Which parts of the repulsion open the window

Example 1: borinic acid with its H3–B–O–H5 dihedral at 150°, in 6-31G

Borinic acid (BH₃O, SMILES BO), turned about its B–O bond so that the dihedral H3–B–O–H5 is 150° (from 180°). Its nuclei are fixed at these points, in Å:
B 0.005 0.029 −0.703
O −0.045 −0.109 0.614
H3 0.136 −0.962 −1.315
H4 −0.076 1.078 −1.238
H5 0.281 0.613 1.153
We keep 12 electrons in 22 localized RHF/6-31G orbitals, and freeze 4 core electrons. Filled in Hartree–Fock: 1 = σ(B–O), 2 = σ(B–H3), 3 = σ(B–H4), 4 = sp(O), 5 = p(O), 6 = σ(O–H5). Empty: 7 = p(B), 8 = σ*(B–O), 9 = σ*(B–H3), 10 = σ*(B–H4), 11 = σ*(O–H5). Outer (empty, and beyond the valence shells): 12–15 = s, px, py, pz on B; 16–19 = s, px, py, pz on O; 20 = s on H3; 21 = s on H4; 22 = s on H5.

H is the Hamiltonian in these orbitals, defined by its integrals rounded to doubles, and E₀ is its lowest singlet energy, in this finite basis and not the continuum. Energies are in millihartree, measured from the Hartree–Fock energy, rounded to −101.26984 hartree. Hartree–Fock means the solution that our iterations reach, which need not be the lowest. Bounds are proved, rounding errors included, and other numbers are only computed. The bounds are rounded outwards, and the windows between them come from the printed numbers. A solve can stop short of its optimum, usually by under 0.1 millihartree, so two solves of the same program can differ slightly.

A lower bound L comes from a semidefinite program that writes H − L as a sum of squares, plus terms that vanish at this electron number and spin. The P, Q and G conditions supply the squares O†O in which O is a sum of terms a_p a_q (P), of terms a†_p a†_q (Q), or of terms a†_p a_q and a constant (G). The T2′ condition supplies (C + u)†(C + u) + (C + v)(C + v)†, whose three-body parts cancel. Here C is a sum of cubic terms a†_p a_q a_r, and u and v are sums of single annihilators. We use the doublet part of T2′, in which C has spin ½ and is a sum of terms E_pq a_r, where E_pq = a†_p↑ a_q↑ + a†_p↓ a_q↓. The dual program minimizes the energy over one- and two-electron density matrices that give the vanishing terms a zero mean and no allowed square a negative one. No real state need have these relaxed density matrices. A square's mean is a quadratic form in its coefficients, so each condition says that this form's matrix has no negative eigenvalue. To write it, we normal-order the terms with respect to Hartree–Fock, and count distinct products of spin-orbital operators as orthonormal.

In the tables of lower bounds, each row adds its own conditions to P, Q and G. Some rows restrict the index triples pqr of C, but not u and v. Occupied means filled in Hartree–Fock, and outer orbitals are the empty ones beyond the valence shells. Before the bound comes the lowest eigenvalue of the added matrix at the relaxed density matrices of P, Q and G, in thousandths. A negative eigenvalue is a violation, and any above −0.05 is shown as 0. Upper bounds come from selected-CI trial states of up to about a million determinants. For each state we try two or more choices of orbitals and starting point, suggested by a rough solve with T2′ in full, and keep the most promising. The number in brackets after each upper bound is the state's second-order perturbation correction, which estimates how far the bound is from the truth, unless the search has missed a lower state. Where a second-order correction has too many terms to sum, we estimate it from a random sample of them.

Write H as its Hartree–Fock energy plus F + V, where F is the Fock operator and V the repulsion, both normal-ordered with respect to Hartree–Fock. Without V the lower bound would be exact: the orbital energies have a gap of 587, and for any chemical potential μ in that gap, F − μ(N̂ − N) is a sum of squares, where N̂ counts the electrons and N is their number. To see what makes it inexact we now alter H, and let E₀ be the lowest singlet energy of each altered Hamiltonian.

First we replace V by λV, to see how fast each window opens. Second order (MP2) gives E₀ ≈ −176.5 λ². From the second table on, the exponent is the power of λ that the window follows since the table before, wherever both windows exceed 0.02.

At λ = 0.2, second order gives −7.1, and E₀ ≤ −7.126 (0.00).
conditions | T2′ triples | lowest eigenvalue | E₀ ≥ | window
P, Q and G alone | 0 | – | −8.273 | 1.147
T2′ with p empty and q and r occupied, or the reverse | 2112 | −0.3 | −7.260 | 0.134
T2′ in full | 10648 | −0.6 | −7.130 | 0.004

At λ = 0.6, second order gives −63.5, and E₀ ≤ −66.278 (−0.05).
conditions | T2′ triples | lowest eigenvalue | E₀ ≥ | window | exponent
P, Q and G alone | 0 | – | −78.622 | 12.344 | 2.2
T2′ with p empty and q and r occupied, or the reverse | 2112 | −3.8 | −70.391 | 4.113 | 3.1
T2′ in full | 10648 | −7.0 | −66.429 | 0.151 | –

At λ = 0.8, second order gives −113.0, and E₀ ≤ −120.815 (−0.21).
conditions | T2′ triples | lowest eigenvalue | E₀ ≥ | window | exponent
P, Q and G alone | 0 | – | −145.578 | 24.763 | 2.4
T2′ with p empty and q and r occupied, or the reverse | 2112 | −7.9 | −131.696 | 10.881 | 3.4
T2′ in full | 10648 | −14.5 | −121.392 | 0.577 | 4.7

At λ = 1, second order gives −176.5, and E₀ ≤ −194.892 (−0.65).
conditions | T2′ triples | lowest eigenvalue | E₀ ≥ | window | exponent
P, Q and G alone | 0 | – | −239.439 | 44.547 | 2.6
T2′ with p empty and q and r occupied, or the reverse | 2112 | −14.7 | −219.238 | 24.346 | 3.6
T2′ in full | 10648 | −26.7 | −196.665 | 1.773 | 5.0

At λ = 1.4, second order gives −345.9, and E₀ ≤ −420.261 (−4.8).
conditions | T2′ triples | lowest eigenvalue | E₀ ≥ | window | exponent
P, Q and G alone | 0 | – | −547.571 | 127.310 | 3.1
T2′ with p empty and q and r occupied, or the reverse | 2112 | −39.0 | −524.878 | 104.617 | 4.3
T2′ in full | 10648 | −80.2 | −434.116 | 13.855 | 6.1

Now we go back to the true F and V, but keep only some classes of V's terms. The class (pq|rs) holds the terms that move one electron from q to p and another from s to r, and their adjoints, where f is a filled orbital and e an empty one.
- (fe|fe): double excitations.
- (fe|ef): exchange between a hole and a particle.
- (ff|ee): attraction between a hole and a particle.
- (ff|ff): scattering of two holes.
- (ee|ee): scattering of two particles.
- (ff|fe): a hole making a particle–hole pair.
- (ee|fe): a particle making a particle–hole pair.
We start from all of them. Each round tries removing each class but the double excitations, and keeps the removal that leaves the narrowest T2′ window. We never keep the attraction without both kinds of scattering, which balance it. Before each result we give the first-order change in energy, from the previous trial state. The count of electrons is for the new trial state.

Round 1.
removed | first-order change | electrons in empty orbitals | E₀ ≤ | with P, Q and G, ≥ | window | lowest T2′ eigenvalue | with T2′, ≥ | window
(fe|ef) | −72.6 | 0.514 | −343.01 (−2.3) | −445.76 | 102.75 | −59.1 | −349.73 | 6.72
(ff|ee) | 208.9 | 0.037 | −98.89 (−0.05) | −101.86 | 2.97 | −0.8 | −99.41 | 0.52
(ff|ff) and (ff|ee) | 152.4 | 0.049 | −112.85 (−0.08) | −120.58 | 7.73 | −1.8 | −113.37 | 0.52
(ee|ee) and (ff|ee) | 155.1 | 0.048 | −112.35 (−0.08) | −119.34 | 6.99 | −2.0 | −112.89 | 0.54
(ff|fe) | 9.6 | 0.173 | −203.85 (−1.0) | −280.55 | 76.70 | −40.6 | −208.24 | 4.39
(ee|fe) | 4.7 | 0.185 | −206.34 (−0.85) | −295.34 | 89.00 | −50.4 | −211.98 | 5.64
We remove (ff|ee).

Round 2.
removed | first-order change | electrons in empty orbitals | E₀ ≤ | with P, Q and G, ≥ | window | lowest T2′ eigenvalue | with T2′, ≥ | window
(fe|ef) | −19.8 | 0.059 | −125.85 (−0.07) | −130.06 | 4.21 | −0.9 | −126.95 | 1.10
(ff|ff) | −11.9 | 0.049 | −112.85 (−0.08) | −120.58 | 7.73 | −1.8 | −113.37 | 0.52
(ee|ee) | −11.6 | 0.048 | −112.35 (−0.08) | −119.34 | 6.99 | −2.0 | −112.89 | 0.54
(ff|fe) | 1.3 | 0.038 | −100.55 (−0.06) | −103.99 | 3.44 | −0.8 | −101.08 | 0.53
(ee|fe) | 0.5 | 0.039 | −100.92 (−0.05) | −104.49 | 3.57 | −0.8 | −101.42 | 0.50
We remove (ee|fe).

Last, we sort V's terms by how local they are. Put each empty orbital with the filled orbital that it has the largest exchange integral with. That gives the domains {1, 8, 15}, {2, 9, 13, 20}, {3, 10, 12, 14, 21}, {4, 16, 18, 19}, {5, 7, 17} and {6, 11, 22}, each with one pair of electrons. We keep all of F. The only terms that the last row lacks are those that transfer two electrons between domains.
terms kept | first-order change | electrons in empty orbitals | E₀ ≤ | with P, Q and G, ≥ | window | lowest T2′ eigenvalue | with T2′, ≥ | window
all four indices in one domain | – | 0.076 | −74.22 (0.00) | −74.80 | 0.58 | −5.1 | −74.24 | 0.02
also those that leave each electron in its own domain | 0.1 | 0.108 | −125.06 (−0.01) | −130.00 | 4.94 | −13.4 | −125.23 | 0.17
also those that swap electrons between two domains | 6.3 | 0.114 | −123.93 (−0.01) | −134.64 | 10.71 | −9.7 | −124.16 | 0.23
also those that transfer one electron in all | 5.3 | 0.154 | −179.46 (−0.34) | −224.72 | 45.26 | −21.5 | −180.90 | 1.44

Example 2: borinic acid, in 6-31G

The definitions and methods carry over from above, with every symbol now referring to this example.

Borinic acid (BH₃O, SMILES BO). Its nuclei are fixed at these points, in Å:
B 0.033 −0.703 0
O −0.121 0.614 0
H3 −0.956 −1.332 0
H4 1.094 −1.221 0
H5 0.668 1.157 0
We keep 12 electrons in 22 localized RHF/6-31G orbitals, and freeze 4 core electrons. Filled in Hartree–Fock: 1 = σ(B–O), 2 = σ(B–H3), 3 = σ(B–H4), 4 = sp(O), 5 = pz(O), 6 = σ(O–H5). Empty: 7 = pz(B), 8 = σ*(B–O), 9 = σ*(B–H3), 10 = σ*(B–H4), 11 = σ*(O–H5). Outer (empty, and beyond the valence shells): 12–15 = s, px, py, pz on B; 16–19 = s, px, py, pz on O; 20 = s on H3; 21 = s on H4; 22 = s on H5.

Energies are in millihartree, measured from the Hartree–Fock energy, rounded to −101.27554 hartree.

The T1 condition supplies C†C + CC† with C a sum of terms a_p a_q a_r. For a singlet, T1 and T2′ each split by the spin of C, into a doublet and a quartet part. The quartet part of T2′ has no u or v, so it is plain T2.

In the tables of lower bounds, each row adds its own conditions to P, Q and G. T2′ there means its doublet part. Before the bound comes the lowest eigenvalue of the added matrix at the relaxed density matrices of P, Q and G (in the last row, of T1 and the T2 quartet at those of T2′), in thousandths.

Write H as its Hartree–Fock energy plus F + V, where F is the Fock operator and V the repulsion, both normal-ordered with respect to Hartree–Fock. Without V the lower bound would be exact: the orbital energies have a gap of 601, and for any chemical potential μ in that gap, F − μ(N̂ − N) is a sum of squares, where N̂ counts the electrons and N is their number.

First we replace V by λV, to see how fast each window opens. Second order (MP2) gives E₀ ≈ −177.5 λ².

At λ = 0.3, second order gives −16.0, and E₀ ≤ −16.220 (0.00).
conditions | T2′ triples | lowest eigenvalue | E₀ ≥ | window
P, Q and G alone | 0 | – | −18.879 | 2.659
T2 quartet | – | −0.4 | −17.404 | 1.184
T2′ with at least two indices occupied | 1944 | −0.8 | −16.666 | 0.446
T2′ in full | 10648 | −1.4 | −16.228 | 0.008
T2′, T1 and the T2 quartet | – | 0 | −16.228 | 0.008

At λ = 0.6, second order gives −63.9, and E₀ ≤ −66.655 (−0.02).
conditions | T2′ triples | lowest eigenvalue | E₀ ≥ | window | exponent
P, Q and G alone | 0 | – | −78.916 | 12.261 | 2.2
T2 quartet | – | −2.1 | −72.716 | 6.061 | 2.4
T2′ with at least two indices occupied | 1944 | −3.9 | −69.887 | 3.232 | 2.9
T2′ in full | 10648 | −7.0 | −66.781 | 0.126 | –
T2′, T1 and the T2 quartet | – | 0 | −66.781 | 0.126 | –

At λ = 0.7, second order gives −87.0, and E₀ ≤ −91.811 (−0.06).
conditions | T2′ triples | lowest eigenvalue | E₀ ≥ | window | exponent
P, Q and G alone | 0 | – | −109.481 | 17.670 | 2.4
T2 quartet | – | −3.1 | −100.908 | 9.097 | 2.6
T2′ with at least two indices occupied | 1944 | −5.7 | −97.120 | 5.309 | 3.2
T2′ in full | 10648 | −10.2 | −92.067 | 0.256 | 4.6
T2′, T1 and the T2 quartet | – | 0 | −92.067 | 0.256 | 4.6

At λ = 1, second order gives −177.5, and E₀ ≤ −196.192 (−0.38).
conditions | T2′ triples | lowest eigenvalue | E₀ ≥ | window | exponent
P, Q and G alone | 0 | – | −240.176 | 43.984 | 2.6
T2 quartet | – | −8.3 | −222.118 | 25.926 | 2.9
T2′ with at least two indices occupied | 1944 | −14.9 | −215.049 | 18.857 | 3.6
T2′ in full | 10648 | −26.5 | −197.684 | 1.492 | 4.9
T2′, T1 and the T2 quartet | – | −0.1 | −197.683 | 1.491 | 4.9

At λ = 1.25, second order gives −277.3, and E₀ ≤ −323.487 (−1.5).
conditions | T2′ triples | lowest eigenvalue | E₀ ≥ | window | exponent
P, Q and G alone | 0 | – | −407.697 | 84.210 | 2.9
T2 quartet | – | −15.6 | −380.144 | 56.657 | 3.5
T2′ with at least two indices occupied | 1944 | −26.8 | −370.975 | 47.488 | 4.1
T2′ in full | 10648 | −52.6 | −328.829 | 5.342 | 5.7
T2′, T1 and the T2 quartet | – | −0.5 | −328.828 | 5.341 | 5.7

Now we go back to the true F and V, but keep only some classes of V's terms.
We start from the double excitations alone. Each round tries adding each other class, and keeps the addition that leaves the narrowest T2′ window.

Round 1.
added | first-order change | electrons in empty orbitals | E₀ ≤ | with P, Q and G, ≥ | window | lowest T2′ eigenvalue | with T2′, ≥ | window
nothing, so (fe|fe) alone | – | 0.119 | −177.68 (−0.07) | −207.36 | 29.68 | −12.8 | −177.82 | 0.14
(fe|ef) | 71.4 | 0.066 | −130.29 (−0.04) | −151.59 | 21.30 | −8.6 | −130.44 | 0.15
(ff|ee), (ff|ff) and (ee|ee) | −76.8 | 0.411 | −323.54 (−0.39) | −408.53 | 84.99 | −58.4 | −326.65 | 3.11
(ff|ff) | 41.6 | 0.077 | −145.56 (−0.02) | −154.32 | 8.76 | −2.3 | −146.46 | 0.90
(ee|ee) | 39.4 | 0.079 | −146.68 (−0.03) | −156.07 | 9.39 | −2.0 | −147.55 | 0.87
(ff|fe) | 0.0 | 0.159 | −196.13 (−0.26) | −248.33 | 52.20 | −20.6 | −197.67 | 1.54
(ee|fe) | 0.0 | 0.146 | −192.73 (−0.26) | −240.34 | 47.61 | −18.8 | −193.85 | 1.12
We add (fe|ef).

Round 2.
added | first-order change | electrons in empty orbitals | E₀ ≤ | with P, Q and G, ≥ | window | lowest T2′ eigenvalue | with T2′, ≥ | window
(ff|ee), (ff|ff) and (ee|ee) | −39.8 | 0.145 | −190.25 (−0.17) | −231.38 | 41.13 | −25.4 | −191.42 | 1.17
(ff|ff) | 22.7 | 0.047 | −111.67 (−0.02) | −118.18 | 6.51 | −1.9 | −112.02 | 0.35
(ee|ee) | 22.1 | 0.047 | −112.03 (−0.02) | −119.09 | 7.06 | −1.6 | −112.37 | 0.34
(ff|fe) | 0.0 | 0.075 | −136.15 (−0.12) | −166.66 | 30.51 | −10.8 | −136.70 | 0.55
(ee|fe) | 0.0 | 0.073 | −135.45 (−0.12) | −164.42 | 28.97 | −10.8 | −135.91 | 0.46
We add (ee|ee).

Last, we sort V's terms by how local they are. Put each empty orbital with the filled orbital that it has the largest exchange integral with. That gives the domains {1, 8, 14}, {2, 9, 20}, {3, 10, 12, 13, 21}, {4, 16–18}, {5, 7, 15, 19} and {6, 11, 22}, each with one pair of electrons.
terms kept | first-order change | electrons in empty orbitals | E₀ ≤ | with P, Q and G, ≥ | window | lowest T2′ eigenvalue | with T2′, ≥ | window
all four indices in one domain | – | 0.085 | −82.33 (0.00) | −82.90 | 0.57 | −4.9 | −82.36 | 0.03
also those that leave each electron in its own domain | 0.3 | 0.120 | −144.43 (−0.01) | −150.21 | 5.78 | −12.3 | −144.64 | 0.21
also those that swap electrons between two domains | 9.1 | 0.128 | −142.04 (−0.01) | −154.61 | 12.57 | −8.9 | −142.35 | 0.31
also those that transfer one electron in all | 4.6 | 0.157 | −183.47 (−0.22) | −222.10 | 38.63 | −19.1 | −184.62 | 1.15